Glauber dynamics of the Ising model with mixed couplings on the martini lattice

Every site of the martini lattice, a honeycomb with every second site replaced by a triangle (each triangle site has 2 triangle bonds and 1 linking bond; each lone site has 3 linking bonds) has a spin + or −. A configuration's weight has a factor 5/2 per triangle bond with equal spins and 2/3 per linking bond with equal spins. At rate 1 each site is redrawn given the rest. Bound the generator's least nonzero decay rate Δ, for all large periodic systems whose sides are multiples of 6 cells.

All bounds and ranges are rounded outwards (lower limits down, upper ones up). The percentage width comes from the printed bounds.

Dobrushin's bound. A one-site difference between two coupled copies heals at rate 1. It spreads to a neighbour no faster than its influence, the total variation by which it changes that neighbour's law. So Δ ≥ 1 − Σ influence. Throughout, outside neighbours are treated as independent, even if shared or adjacent, which only adds cases. A site's law, as one neighbour (the partner) changes, with one row for each value of its odds:
other neighbours | odds +:− without the partner | P(+) if the partner is +, − | influence
triangle site, triangle bond:
triangle +, linking + | 5:3 | 25/31, 2/5 | 63/155
triangle +, linking − | 15:4 | 75/83, 3/5 | 126/415
triangle −, linking + | 4:15 | 2/5, 8/83 | 126/415
triangle −, linking − | 3:5 | 3/5, 6/31 | 63/155
triangle site, linking bond:
triangle ++ | 25:4 | 25/31, 75/83 | 250/2573
triangle +− | 1:1 | 2/5, 3/5 | 1/5
triangle −− | 4:25 | 8/83, 6/31 | 250/2573
lone site, linking bond:
linking ++ | 4:9 | 8/35, 2/5 | 6/35
linking +− | 1:1 | 2/5, 3/5 | 1/5
linking −− | 9:4 | 3/5, 27/35 | 6/35
Here weighting triangle and lone sites 11:7 multiplies each term by the neighbour's weight over the site's, and 1 − max(2·63/155 + (7/11)·1/5, (33/7)·1/5) gives Δ ≥ 2/35.

Pairs. Minus the generator is a sum H of projectors hₓ = 1 − (conditional average over site x), which commute unless adjacent, so H² ≥ H + Σ{h,h′} over bonds. Also {h,h′} ≥ −c(th + h′/t) for any t > 0, with c the two sites' maximal correlation given the rest. The largest distinct values:
bond | their odds without each other | joint weights | c²
triangle | 5:3, 5:3 | [[25,6], [6,9]] | 189²/(31·15·31·15) = 3969/24025
linking | 1:1, 1:1 | [[2,3], [3,2]] | 5²/(5·5·5·5) = 1/25
So the largest c on each bond equals the largest influence, and this gains nothing on Dobrushin.

The coefficient of h may depend on the other sites, which h leaves alone. An exact check shows {h,h′} + ah + a′h′ ≥ 0 with these a, listed by the site's odds without its partner, for partner +, −:
triangle site, triangle bond: 5:3 → 0.407, 0.407; 15:4 → 0.321, 0.301; 4:15 → 0.301, 0.321; 3:5 → 0.407, 0.407
lone site, linking bond: 4:9 → 0.281, 0.239; 1:1 → 0.301, 0.301; 9:4 → 0.239, 0.281
triangle site, linking bond: 25:4 → 0.028, 0.199; 1:1 → 0.134, 0.134; 4:25 → 0.199, 0.028
Over its bonds, a site's a add up, for example, to 2·0.407 + 0.028 = 0.842 amid triangle ++, linking + (triangle); 0.407 + 0.301 + 0.134 = 0.842 amid triangle +−, linking + (triangle); 2·0.321 + 0.199 = 0.841 amid triangle ++, linking − (triangle); 0.301 + 0.407 + 0.134 = 0.842 amid triangle +−, linking − (triangle); 2·0.407 + 0.028 = 0.842 amid triangle −−, linking − (triangle); 0.239 + 2·0.301 = 0.841 amid linking ++− (lone); 2·0.301 + 0.239 = 0.841 amid linking +−− (lone); 3·0.281 = 0.843 amid linking −−− (lone). The largest possible sum is 0.843, so Δ ≥ 0.157.

Clusters. A semidefinite program shares the products in H² among the bonds and the connected sets of k sites, so that each set's Σb{h,h′} + Σah is ≥ 0 for every boundary. Then Δ ≥ 1 − Σa, summed over the sets that contain a site.
k | shapes | boundary cases | Δ ≥ (each a constant) | Δ ≥ (each a depends on the neighbours) | unknowns in the latter | seconds
2 | 2 | 19 | 0.0595 | 0.159 | 20 | 0.02
3 | 3 | 59 | 0.171 | 0.199 | 66 | 0.09
4 | 4 | 107 | 0.200 | 0.205 | 110 | 0.7
5 | 5 | 241 | 0.203 | 0.2068 | 190 | 9
Without the positive products of non-neighbours, k = 5 gives 0.202.

Upper bound. Δ ≤ ⟨H²⟩/⟨H⟩ for any test function. Take Σεₓuₓ, with u = 1, −1 on +, − and ε changing sign across linking bonds only, of size 2:1 on triangle and lone sites. With dₓ = hₓuₓ, the ratio is 1 + 2Σ_bonds Re(ε*ε′)⟨dd′⟩/Σ_sites |ε|²⟨d²⟩. Each average lies between its extremes over all boundary conditions of a surrounding patch:
patch | ⟨d²⟩ triangle | ⟨d²⟩ lone | ⟨dd′⟩ triangle | ⟨dd′⟩ linking | Δ ≤
6 sites (0.02 s) | 0.559 to 0.582 | 0.832 to 0.926 | −0.208 to −0.195 | 0.098 to 0.112 | 0.260
10 sites (0.05 s) | 0.567 to 0.577 | 0.878 to 0.893 | −0.204 to −0.199 | 0.104 to 0.108 | 0.230
14 sites (0.08 s) | 0.57 to 0.575 | 0.885 to 0.891 | −0.203 to −0.2 | 0.105 to 0.107 | 0.223
20 sites (1 s) | 0.572 to 0.574 | 0.887 to 0.89 | −0.2023 to −0.2013 | 0.1058 to 0.1063 | 0.2157
Per cell, the last is 1 + (−24·0.2013 − 12·0.1058)/(12·0.574 + 0.89). So 0.2068 ≤ Δ ≤ 0.2157, a width of 4.1% of the upper bound.